Order of two Bloch levels at k = (1, 0, 0) in a face-centred orthorhombic lattice with space group Fddd

A particle in the infinite continuum has H = −∇² + V, with

V = C₁
C₁ = sin(x + y) sin z + cos(x − y) cos z

The coordinates are the phases bᵢ·r of the conventional cell's reciprocal basis, so ∇² = ∂x² + 0.75∂y² + 1.25∂z², with energies in units of ħ²b₁²/2m. Reciprocal vectors G = (h, j, l) have integer entries that are all even or all odd, and |G|² = h² + 0.75j² + 1.25l².

At Bloch vector k = (1, 0, 0), sector A is even under (x, y, z) → (−x + π/2, y, −z + π/2), and odd under (x, −y + π/2, −z + π/2). Sector B is odd under (−x, −y, −z) and (−x, y + π/2, z + π/2). Bound their lowest levels, E_A and E_B, and Δ = E_B − E_A.

Bounds are rounded outwards (lower ones down, upper ones up). Percentages, and bounds on Δ for this V, come from the printed numbers.

Term by term V ≥ −(1×2) = −2, and subdividing the cell proves V ≥ v = −1.42.

Sector A has symmetrized waves of kinetic energy 2, 4, 6, …, of which nine are needed.

function | kinetic energy t | mean square
f₁ = cos(y + z) − sin(y − z) | 2 | 1
f₂ = cos x cos 2y + sin x cos 2y | 4 | 1/2
f₃ = cos 2x cos(y + z) + cos 2x sin(y − z) | 6 | 1/2
f₄ = sin 2x cos(y + z) − sin 2x sin(y − z) | 6 | 1/2
f₅ = cos x cos 2z − sin x cos 2z | 6 | 1/2
f₆ = sin(3y + z) + cos(3y − z) | 8 | 1
f₇ = sin x sin(2y + 2z) − cos x sin(2y − 2z) | 9 | 1/2
f₈ = sin 2x sin(3y + z) + sin 2x cos(3y − z) | 12 | 1/2
f₉ = cos 2x sin(3y + z) − cos 2x cos(3y − z) | 12 | 1/2

C₁f₁ = (1/2) f₂ + (1/2) f₅ + (1/2) f₇
Vf₁ = 0.5 f₂ + 0.5 f₅ + 0.5 f₇
C₁f₂ = (1/4) f₁ + (1/4) f₃ + (1/4) f₄ + (1/4) f₆ + (1/4) f₈ − (1/4) f₉
Vf₂ = 0.25 f₁ + 0.25 f₃ + 0.25 f₄ + 0.25 f₆ + 0.25 f₈ − 0.25 f₉

So f₁ has energy θ = 2, and squared couplings (after normalization) w₂ = 0.5²/2 = 0.125, w₅ = 0.5²/2 = 0.125 and w₇ = 0.5²/2 = 0.125. Orthogonal to f₁ and f₂, H ≥ t + v ≥ 6 − 1.42 = 4.58. So E = 1.87 is a lower bound if the Schur complement of H − E on f₁ and f₂ is nonnegative. Each other function lowers that by at most the product of its couplings over t + v − E, which leaves [[a, b], [b, c]], with
a = 0.13 − 0.125/2.71 − 0.125/5.71 ≥ 0.0619
c = 1.065 − 0.0625/2.71 − 0.0625/4.71 − 0.0625/8.71 ≥ 1.0214
b = 0.25
As a > 0 and ac ≥ b², E_A ≥ 1.87. From above, f₁ + u f₂ has energy (2 + 0.5 u + 2 u²)/(1 + 0.5 u²), and u = −0.24 gives E_A ≤ 1.940.

Sector B starts at t = 1, 2, 4, …, of which seven are needed.

function | t | mean square
g₁ = sin x | 1 | 1/2
g₂ = sin(y + z) | 2 | 1/2
g₃ = cos x sin 2y | 4 | 1/4
g₄ = cos 2x sin(y + z) | 6 | 1/4
g₅ = sin 2x cos(y − z) | 6 | 1/4
g₆ = cos x sin 2z | 6 | 1/4
g₇ = sin x cos(2y + 2z) | 9 | 1/4

C₁g₁ = (1/2) g₂ − (1/2) g₄ + (1/2) g₅
Vg₁ = 0.5 g₂ − 0.5 g₄ + 0.5 g₅
C₁g₂ = (1/2) g₁ + (1/2) g₃ + (1/2) g₆ − (1/2) g₇
Vg₂ = 0.5 g₁ + 0.5 g₃ + 0.5 g₆ − 0.5 g₇

Here θ = 1, and w₂ = 0.5² = 0.25, w₄ = 0.5²/2 = 0.125 and w₅ = 0.5²/2 = 0.125. Keeping g₁ and g₂, with E = 0.72 below 4 − 1.42:
a = 0.28 − 0.25/3.86 ≥ 0.2152
c = 1.28 − 0.125/1.86 − 0.125/3.86 − 0.125/6.86 ≥ 1.1621
b = 0.5
As a > 0 and ac ≥ b², E_B ≥ 0.72. From above, g₁ + u g₂ has energy (1 + u + 2 u²)/(1 + u²), and u = −0.41 gives E_B ≤ 0.793.

So far −1.22 ≤ Δ ≤ −1.077, which already puts B lower. Now let P project on a sector's n functions of least kinetic energy, listed above or not. Ritz's upper bound ignores the rest. Schur's lower bound keeps the couplings to them, but lowers V to −1.42 among them. Aronszajn's lowers W = V + 1.42 ≥ 0 to WP(PWP)⁻¹PW, and also bounds the second level, which Temple's inequality needs.

sector | n | Ritz (upper) | Schur | Aronszajn | Temple | (upper − best lower)/splitting | time
A | 1 | 2.00 | 1.77 | 1.80 | 1.52 | 17% | 4 ms
A | 5 | 1.909 | 1.886 | 1.887 | 1.846 | 1.9% | 4 ms
A | 12 | 1.89082 | 1.89065 | 1.89065 | 1.88979 | 0.015% | 4 ms
A | 28 | 1.89066887 | 1.89066850 | 1.89066851 | 1.89066491 | 3.1×10⁻⁵% | 5 ms
B | 1 | 1.00 | 0.22 | 0.35 | −0.57 | 56% | 3 ms
B | 3 | 0.788 | 0.724 | 0.728 | 0.592 | 5.2% | 3 ms
B | 7 | 0.7431 | 0.7393 | 0.7395 | 0.7239 | 0.31% | 3 ms
B | 16 | 0.740034 | 0.739984 | 0.739985 | 0.739501 | 0.0043% | 3 ms
B | 36 | 0.73998933 | 0.73998924 | 0.73998924 | 0.73998792 | 7.8×10⁻⁶% | 4 ms

Hence −1.15067963 ≤ Δ ≤ −1.15067918, and B is lower. Among all the levels at this k (uncertified), E_A is shared by bands 3 and 4 and E_B is shared by bands 1 and 2.

First-order perturbation theory gives Δ = −1. Second order gives 2 − 0.125/2 − 0.125/4 − 0.125/7 ≈ 1.8884 for A, which is provably too low, by about 0.20% of |Δ|. For B it gives 1 − 0.25/1 − 0.25/5 ≈ 0.7000, which is provably too low, by about 3.5% of |Δ|.

With λV in place of V, the two unrounded second-order sums predict Δ ≈ −1 − 0.1884 λ².

λ | predicted | certified Δ
−1 | −1.19 | [−1.16, −1.15]
0.25 | −1.01 | [−1.02, −1.01]
0.5 | −1.05 | [−1.05, −1.04]
1 | −1.19 | [−1.16, −1.15]
2 | −1.75 | [−1.42, −1.41]
4 | −4.01 | [−1.91, −1.90]